Ground state of 5 logarithmic charges on the half-line x > −2 beside 2 fixed charges

5 classical unit charges move on the half-line x > −2, with the pair energy −ln|x − x′|. Each also has the energy U(x) = (1/2)x − 2 ln|x + 2| − 2 ln|x|, from a uniform field, a charge 2 fixed at −2 and a charge 2 fixed at 0. Find the lowest energy E₀, and how many charges lie on each side of 0.

Bounds, including the cost of any other n, are rounded outwards (lower ones down, upper ones up). Gaps come from the printed bounds.

With the order fixed, and the number n of charges left of 0, every term is convex, so the energy lies above its tangent plane and a stationary point is that sector's minimum. Following Stieltjes, let y = Π(x − x_i). The force on x_i from the other mobile charges is y″/(2y′), and must equal U′ = 1/2 − 2/(x + 2) − 2/x. So (x² + 2x)y″ + (−x² + 6x + 8)y′ vanishes at all 5 zeros of y, and is a multiple of y. The leading power fixes the factor as −5x + λ, with λ still free.

Moving −5xy to the left leaves a tridiagonal eigenvalue problem for λ:
1 ↦ 5x
x ↦ 4x² + 6x + 8
x² ↦ 3x³ + 14x² + 20x
x³ ↦ 2x⁴ + 24x³ + 36x²
x⁴ ↦ x⁵ + 36x⁴ + 56x³
x⁵ ↦ 50x⁵ + 80x⁴
The leading minors of λ minus this matrix, by the three-term recursion, are
λ
λ² − 6λ − 40
λ³ − 20λ² − 36λ + 560
λ⁴ − 44λ³ + 336λ² + 2072λ − 9120
λ⁵ − 80λ⁴ + 1808λ³ − 7784λ² − 79680λ + 265600
λ⁶ − 130λ⁵ + 5728λ⁴ − 94664λ³ + 282640λ² + 4083840λ − 12550400

The last has 6 real roots. Each gives a y with a different n, as isolating its zeros in interval arithmetic shows, so every sector is covered. Σx and E use the unrounded zeros.
λ | Σx | zeros | n | E, at least
−5.862 | 55.862 | 2.864, 5.88, 9.802, 14.988, 22.329 | 0 | −39.232860
2.968 | 47.032 | −1.212, 4.568, 8.609, 13.848, 21.219 | 1 | −37.8922
13.189 | 36.811 | −1.454, −0.809, 6.921, 12.348, 19.804 | 2 | −33.0678
25.237 | 24.763 | −1.593, −1.106, −0.563, 10.145, 17.88 | 3 | −24.5069
39.239 | 10.761 | −1.684, −1.3, −0.852, −0.411, 15.008 | 4 | −11.8244
55.229 | −5.229 | −1.748, −1.436, −1.062, −0.67, −0.312 | 5 | 5.4573
Each sector attains its E, so −39.232860 ≤ E₀ ≤ −39.232859, with n = 0. Any other n costs at least 1.3 more. For n = 0, y ≈ x⁵ − 55.86x⁴ + 1129x³ − 10198x² + 40476x − 55235.

Cluster bounds, for comparison. Averaging over all subsets of m charges, E is 20/(m(m − 1)) times the mean energy of a subset in the weaker field tU, with t = (m − 1)/4. The same equation gives a subset's minimum. The last column is the gap per pair, relative to the unit coupling.
m | t | best positions | minimum | factor | lower bound | gap
2 | 1/4 | 4.256, 18.067 | −4.42261 | 10 | −44.227 | 50%
3 | 1/2 | 3.491, 9.788, 20.226 | −12.43655 | 10/3 | −41.456 | 22%
4 | 3/4 | 3.104, 7.172, 12.929, 21.479 | −24.05219 | 5/3 | −40.087 | 8.5%